Freezing one spin at a time: a lower bound for a C₁₀H₁₀ dianion with one square in the Hubbard model

The neutral parent is C₁₀H₁₀, with the SMILES [CH2]C([CH2])=CC1=CC(C=C)=C1. Its 10 carbons, numbered in that order, have one π orbital each, and the 10 bonds are 1–2–3, 4–5–6–7–8–9, 2–4, 5–10 and 7–10. The Hamiltonian is H = −t Σ hᵢⱼ + U Σ nᵢ↑nᵢ↓, where hᵢⱼ = Σσ (c†ᵢσ cⱼσ + h.c.) hops along a bond. Here t = 1 and U = 6, so energies are in units of t.

We bound E₀, the lowest energy of this finite lattice model with 12 π electrons, from below using only 10×10 matrices.

Bounds are rounded outwards (lower ones down, upper ones up), unless marked “about”. Gaps and percentages come from the printed numbers.

The Hückel levels are ±2.3092, ±1.7592, ±1.1831, ±0.4161 and 0 (twice), so 12 free electrons close a shell below a gap of 0.4161. Minimizing the one-body part and the interaction separately gives about 0.66. From above, the best determinant found, with Sᶻ = 1, gives 6.990 and a Lanczos vector of spin 1 over 44,100 determinants gives E₀ ≤ 5.708, a correlation energy of 1.282.

Every multiplet has a state with six electrons of each spin. Write H = H↑ + H↓, where H↑ has the up spins' one-body terms and half of the interaction. The down electrons don't move in H↑ (a Falicov–Kimball model), so its minimum is found by freezing them on six atoms, raising those by 3, and filling the lowest six levels. H↓ has the same minimum. There are 210 patterns, in 113 symmetry classes, and all were bounded in interval arithmetic in <0.01 s. These are the lowest eight and the highest two. A bond is cut if just one of its ends holds a frozen electron.

frozen on | equivalent patterns | bonds cut | moving electrons there | energy ≥
{2, 4, 5, 7, 8, 9} | 1 | 6 | 2.27 | 1.9848
{2, 4, 5, 6, 7, 8} | 2 | 5 | 2.22 | 2.0655
{2, 5, 6, 7, 8, 9} | 2 | 6 | 2.26 | 2.0704
{2, 4, 5, 6, 7, 10} | 1 | 3 | 2.15 | 2.1411
{2, 5, 6, 7, 8, 10} | 1 | 5 | 2.23 | 2.1556
{1, 2, 5, 7, 8, 9} | 2 | 7 | 2.30 | 2.1726
{2, 4, 5, 6, 7, 9} | 2 | 6 | 2.26 | 2.1891
{1, 2, 4, 5, 7, 8} | 2 | 6 | 2.29 | 2.2414
{1, 3, 4, 6, 8, 10} | 1 | 10 | 2.53 | 3.4674
{1, 3, 4, 6, 9, 10} | 1 | 9 | 2.53 | 3.6348

With {2, 4, 5, 7, 8, 9} frozen, the filled levels are −1.056, −0.602, 0 (twice), 1.643 and 2, and the next is 3.118. Before rounding, the filled levels add up to the table's first energy, so E₀ ≥ 2×1.9848 = 3.9696. That closes 66% of the distance from 0.66 to the upper bound and leaves 136% of the correlation energy.

Nothing yet makes the frozen and the moving electrons share one density, as the two spins do at Sᶻ = 0 in any multiplet. Adding Σ wᵢ(nᵢ↑ − nᵢ↓) to H↑ and subtracting it from H↓ leaves H unchanged, and keeps the halves mirror images. A moving electron now pays wᵢ and a frozen one −wᵢ. The table gives mean densities per spin and atom for the pattern above, each rounded on its own, and tuned values of w, with w₁ = 0.

equivalent atoms | frozen | moving | trial state | w
1, 3 | 0 | 0.95 | 0.53 | 0
2 | 1 | 0.28 | 0.57 | −0.24
4 | 1 | 0.57 | 0.60 | −0.11
5 | 1 | 0.31 | 0.64 | −0.18
6, 10 | 0 | 0.92 | 0.68 | −0.04
7 | 1 | 0.26 | 0.65 | −0.15
8 | 1 | 0.52 | 0.56 | −0.16
9 | 1 | 0.33 | 0.55 | −0.02

lowest patterns now | bonds cut | filled levels' sum ≥ | Σw over the pattern | energy ≥
{1, 2, 3, 4, 5, 7} | 5 | 1.7653 | −0.68 | 2.4453
{2, 4, 5, 6, 7, 10} | 3 | 1.6865 | −0.76 | 2.4465
{1, 2, 3, 5, 6, 7} | 5 | 1.8387 | −0.61 | 2.4487
{1, 4, 5, 6, 7, 8} | 5 | 1.8106 | −0.64 | 2.4506
{1, 4, 5, 6, 8, 9} | 5 | 1.9409 | −0.51 | 2.4509
{1, 5, 6, 7, 8, 9} | 4 | 1.9015 | −0.55 | 2.4515

So E₀ ≥ 2×2.4453 = 4.8906, and the gap shrinks by 53%, to 64% of the correlation energy. For other U and electron numbers N the same steps give:

U | N | a lowest pattern at w = 0 | bonds cut | E₀ ≥ | with tuned w | E₀ ≤ (determinant)
−4 | 12 | {1, 3, 4, 6, 8, 10} | 10 | −30.345 | −29.876 | −28.510
0.5 | 12 | {2, 4, 5, 7, 8, 9} | 6 | −9.860 | −9.540 | −9.465
2 | 12 | {2, 4, 5, 7, 8, 9} | 6 | −5.713 | −4.884 | −4.101
4 | 12 | {2, 4, 5, 7, 8, 9} | 6 | −0.690 | 0.245 | 1.959
8 | 12 | {2, 4, 5, 7, 8, 9} | 6 | 8.414 | 9.207 | 11.493
16 | 12 | {2, 4, 5, 6, 7, 10} | 3 | 24.925 | 25.534 | 27.855
6 | 10 | {1, 3, 5, 7, 9} | 9 | −4.751 | −4.751 | −3.180
6 | 14 | {2, 4, 5, 6, 7, 8, 9} | 4 | 15.074 | 15.996 | 17.806